H in a harmonic wire, m = 1: a moment bootstrap for the energy, and which identities to add

An electron moves at distance r from a charge 1 fixed at the origin, and at distance ρ from the z axis. A harmonic trap centred on the origin has frequency 0 along z and 0.15 across. E is the lowest level with angular momentum 1 about the z axis. In atomic units
  H = −∇²/2 + V, with V = 9ρ²/800 − 1/r.
A large variational calculation gives E ≈ 0.010908 (computed), and the continuum for this symmetry starts at 0.3. The task is to prove a lower bound without a basis set.

The configurations are 0 ≤ ρ ≤ r. The lowest state is unique and has no nodes beyond those that its symmetry forces, so it is χ times a function of r and ρ, where χ = x + iy. As ∇²χ = 0, ∇²(χf) = χΔf, where Δf = ∇²f + 2∇χ·∇f/χ. Then
  |∇r|² = 1, |∇ρ|² = 1, ∇r·∇ρ = ρ/r, Δr = 4/r, Δρ = 3/ρ.

Let ψ be the lowest state, ⟨X⟩ the mean of X with weight |ψ|², and g = ∇ ln(ψ/χ). For any function f, ⟨f(H − E)⟩ = 0, which after integrating by parts reads
  ⟨f|g|²/2 + f(V − E) − Δf/4⟩ = 0.
For any vector field Y, integrating by parts gives
  ⟨Y·g + div Y/2⟩ = 0,
where div includes the weight |χ|², so that div(h∇v) = ∇h·∇v + hΔv. Here Y and ∇f must stay bounded near the charges, have no jumps, and grow at most like a power, so that no boundary term is left. The bootstrap keeps a few of these identities, forgets that they come from a wave function, and allows any probability distribution of the configuration and of g that satisfies them. The bound is the lowest energy of any allowed distribution. An identity that this distribution already satisfies can't improve it alone. One that it violates may not either, if other distributions tie with it. To prove a bound, add the identities with multipliers, so that f and Y become sums, and κ multiplies the virial theorem, ⟨|g|²/2 − V′/2⟩ = 0, where V′ is the derivative of V with respect to a dilation, which multiplies each term by its degree in length. Completing the square in g gives
  ⟨f(V − E) − κV′/2 − Δf/4 + div Y/2 − |Y|²/(2(f + κ))⟩ ≤ 0, provided that f ≥ 0 and f + κ ≥ 0.
So if the function in these brackets is nowhere negative with E₀ in place of E, then (E − E₀)⟨f⟩ ≥ 0, and E ≥ E₀. “Proved” means that this was verified rigorously for all configurations by Bernstein subdivision. Proved bounds are rounded down, and the gaps and their percentages come from the bounds and E as printed. Limits are for ε → 0⁺, and a vanishing probability can still add to a mean that is large there. The distributions are rounded, so they meet even the kept identities only to within about 3% of their terms.

Each round scans a list of 17 simple identities for single additions, taking each f with its matching Y. It also looks for groups, by adding all the identities up to some degree and, if they gain, dropping the least useful in turn. It sets aside additions that gain too little, are numerically doubtful, or would bring more than 6 new identities or 17 in all. Of the rest it keeps the one with the largest estimate of ln(old gap/new gap)/(n + 1), even if another has a better bound. Here n is the number of identities added, and the gap is to the computed E. Any other additions shown are picked afterwards, and only if their bounds are worse and don't nearly tie. The tests on the distributions also come afterwards, and play no part in the choice.

Start with (1) and (2):
  (1) f = 1: ⟨|g|²⟩/2 + 9⟨ρ²⟩/800 − ⟨1/r⟩ − E = 0.
  (2) Y = ∇r: ⟨∇r·g⟩ + 2⟨1/r⟩ = 0.
With f = 1 and Y = 0.5∇r, E ≥ −0.125 is proved, which leaves a gap of 0.14 to the computed E.
The allowed distribution with the lowest energy is about this one (computed), which no wave function has:
  probability 0.5 at r = 1/ε, ρ = 0 (far away, along the axis), with g = −0.5∇r
  probability 0.5 at r = 2, ρ = 0 (along the axis), with g = −0.5∇r

Round 1. Some of the candidate identities, tested on this distribution with E = −0.125:
  (3) The virial theorem, from ⟨[H, G]⟩ = 0 for the generator G of dilations: ⟨|g|²⟩/2 − ⟨1/r⟩/2 − 9⟨ρ²⟩/800 = 0.
    Here the left side is 0.125 − 0.125 + 0 ≈ 0.000.
  (4) Y = ρ∇ρ: ⟨ρ∇ρ·g⟩ + 2 = 0.
    Here the left side is 0 + 2.00 ≈ 2.00.
Adding identities to those kept so far would give (computed):
  (3): no gain (meaning under about 1% of what is left to gain)
  (4): E ≥ −0.014
Keep (4). With f = 1 and Y = 0.54∇r + 0.07ρ∇ρ, E ≥ −0.015 is proved, which leaves a gap of 0.026.
The allowed distribution with the lowest energy is about this one (computed), which no wave function has:
  probability 1 at r = 2.73, ρ = 2.73 (perpendicular to the axis), with g = −0.54∇r − 0.191∇ρ

Round 2. Some of the candidate identities, tested on this distribution with E = −0.015:
  (3) as above.
    Here the left side is 0.267 − 0.183 − 0.084 ≈ 0.000.
  (5) f = r³: ⟨r³|g|²⟩/2 − 9⟨r⟩/2 − ⟨r²⟩ + 9⟨r³ρ²⟩/800 − E⟨r³⟩ = 0.
    Here the left side is 5.4 − 12.3 − 7.5 + 1.7 + 0.3 ≈ −12.4.
  (6) Y = r³∇r: ⟨r³∇r·g⟩ + 7⟨r²⟩/2 = 0.
    Here the left side is −14.9 + 26.1 ≈ 11.2.
  (7) f = ρ²: ⟨ρ²|g|²⟩/2 − 2 − ⟨ρ²/r⟩ + 9⟨ρ⁴⟩/800 − E⟨ρ²⟩ = 0.
    Here the left side is 1.99 − 2.00 − 2.73 + 0.62 + 0.11 ≈ −2.01.
  (8) Y = ρ²∇r: ⟨ρ²∇r·g⟩ + 3⟨ρ²/r⟩ = 0.
    Here the left side is −5.45 + 8.19 ≈ 2.74.
  (9) f = r: ⟨r|g|²⟩/2 − ⟨1/r⟩ − 1 + 9⟨rρ²⟩/800 − E⟨r⟩ = 0.
    Here the left side is 0.73 − 0.37 − 1.00 + 0.23 + 0.04 ≈ −0.37.
  (10) Y = r∇r: ⟨r∇r·g⟩ + 5/2 = 0.
    Here the left side is −2.00 + 2.50 ≈ 0.50.
Adding identities to those kept so far would give (computed):
  (3): no gain
  (5) and (6): no gain
  (7) and (8): E ≥ 0.0074
  (9) and (10): no gain
Keep (7) and (8). Leaving one of them out would give, for example (computed):
  (7) alone: no gain
With f = 1 + 0.0062ρ² and Y = (0.501 + 0.013ρ²)∇r + 0.0726ρ∇ρ, E ≥ 0.0072 is proved, which leaves a gap of 0.0037.
The allowed distribution with the lowest energy is about this one (computed), which no wave function has:
  probability 0.5 at r = 3.9, ρ = 3.9 (perpendicular to the axis), with g = −0.639∇r − 0.259∇ρ
  probability 0.32 at r = 1.35, ρ = 1.35 (perpendicular to the axis), with g = −0.519∇r − 0.097∇ρ
  probability 0.18 at r = 1/ε, ρ = 0 (far away, along the axis), with g = −0.501∇r

Round 3. Some of the candidate identities, tested on this distribution with E = 0.0072:
  (9) as above.
    Here the left side tends to +∞.
  (10) as above.
    Here the left side tends to −∞.
  (11) f = r²: ⟨r²|g|²⟩/2 − 5/2 − ⟨r⟩ + 9⟨r²ρ²⟩/800 − E⟨r²⟩ = 0.
    Here the left side tends to +∞.
  (12) Y = r²∇r: ⟨r²∇r·g⟩ + 3⟨r⟩ = 0.
    Here the left side tends to −∞.
  (13) Y = rρ∇ρ: ⟨rρ∇ρ·g⟩ + 2⟨r⟩ + ⟨ρ²/r⟩/2 = 0.
    Here the left side tends to +∞.
  (3) as above.
    Here the left side is 0.285 − 0.183 − 0.092 ≈ 0.010.
  (14) Y = ρ³∇ρ: ⟨ρ³∇ρ·g⟩ + 3⟨ρ²⟩ = 0.
    Here the left side is −27.1 + 24.6 ≈ −2.5.
Adding identities to those kept so far would give (computed):
  (9) and (10): no gain
  (11) and (12): no gain
  (3), (9), (10) and (13): E ≥ 0.0100
  (3): E ≥ 0.0075
  (14): E ≥ 0.0084
Keep (3), (9), (10) and (13). Leaving one of them out would give, for example (computed):
  (3), (9) and (10) alone: E ≥ 0.0075
  (9), (10) and (13) alone: E ≥ 0.0091
With f = 1 + 0.1335r + 0.0002ρ², Y = (0.6002 + 0.1016r + 0.0015ρ²)∇r + (0.0209ρ + 0.02rρ)∇ρ and κ = 0.12, E ≥ 0.00994 is proved, which leaves a gap of 0.00097.
The allowed distribution with the lowest energy is about this one (computed), which no wave function has:
  probability 0.66996 at r = 3.6, ρ = 3.6 (perpendicular to the axis), with g = −0.615∇r − 0.209∇ρ
  probability 0.33 at r = 1.75, ρ = 0 (along the axis), with g = −0.575∇r
  probability 0.00004 at r = 24, ρ = 24 (perpendicular to the axis), with g = −0.879∇r − 2.71∇ρ
  probability 0.22ε at r = 1/ε, ρ = 0 (far away, along the axis), with g = −0.761∇r
  probability 0.000063ε at r = 1/ε + 200, ρ = 200 (far away, along the axis), with g = −0.76∇r − 30∇ρ

Round 4. Some of the candidate identities, tested on this distribution with E = 0.00994:
  (14) as above.
    Here the left side is −27.7 + 26.1 ≈ −1.6.
  (5) as above.
    Here the left side tends to +∞.
  (6) as above.
    Here the left side tends to −∞.
  (15) f = rρ²: ⟨rρ²|g|²⟩/2 − 2⟨r⟩ − 2⟨ρ²/r⟩ − ⟨ρ²⟩ + 9⟨rρ⁴⟩/800 − E⟨rρ²⟩ = 0.
    Here the left side is 1150 − 6 − 5 − 9 + 1140 − 0.3 ≈ 2270.
  (16) Y = rρ²∇r: ⟨rρ²∇r·g⟩ + 7⟨ρ²⟩/2 = 0.
    Here the left side is −29.7 + 30.5 ≈ 0.8.
  (11) as above.
    Here the left side tends to +∞.
  (12) as above.
    Here the left side tends to −∞.
Adding identities to those kept so far would give (computed):
  (14): E ≥ 0.00998
  (5) and (6): no gain
  (15) and (16): E ≥ 0.01069
  (11) and (12): no gain
Keep (15) and (16). Leaving one of them out would give, for example (computed):
  (15) alone: E ≥ 0.01000
With f = 1 + 0.2791r + 0.00767ρ² + 0.0006rρ², Y = (0.7178 + 0.1765r + 0.004ρ² + 0.0026rρ²)∇r + (0.0292ρ + 0.03rρ)∇ρ and κ = 0.31, E ≥ 0.01068 is proved, which leaves a gap of 0.00023.
The allowed distribution with the lowest energy is about this one (computed), which no wave function has:
  probability 0.66 at r = 2.93, ρ = 2.83 (at 75° to the axis), with g = −0.603∇r − 0.15∇ρ
  probability 0.2 at r = 1.64, ρ = 0 (along the axis), with g = −0.57∇r
  probability 0.14 at r = 5.72, ρ = 4.95 (at 60° to the axis), with g = −0.689∇r − 0.313∇ρ
  probability 0.15ε at r = 1/ε + 1.7, ρ = 1.7 (far away, along the axis), with g = −0.655∇r − 0.18∇ρ

Round 5. Some of the candidate identities, tested on this distribution with E = 0.01068:
  (11) as above.
    Here the left side tends to +∞.
  (14) as above.
    Here the left side is −26.4 + 26.1 ≈ −0.3.
  (5) as above.
    Here the left side tends to +∞.
  (6) as above.
    Here the left side tends to −∞.
  (12) as above.
    Here the left side tends to −∞.
  (17) Y = r²ρ∇ρ: ⟨r²ρ∇ρ·g⟩ + 2⟨r²⟩ + ⟨ρ²⟩ = 0.
    Here the left side tends to +∞.
Adding identities to those kept so far would give (computed):
  (14): E ≥ 0.010695
  (5) and (6): no gain
  (11) and (12): no gain
  (11) and (17): E ≥ 0.010821
Keep (11) and (17). Leaving one of them out would give, for example (computed):
  (11) alone: no gain
With f = 1 + 0.1248r + 0.001r² + 0.003861ρ² + 0.00000007rρ², Y = (0.5976 + 0.0984r + 0.0031ρ² + 0.0006rρ²)∇r + (0.027782ρ + 0.0188rρ + 0.000006r²ρ)∇ρ and κ = 0.14, E ≥ 0.010818 is proved, which leaves a gap of 0.000090.
One more round was tried, but did not end in a better proved bound.

With 13 identities, the gap is 0.066% of the first one, and 0.031% of the binding energy.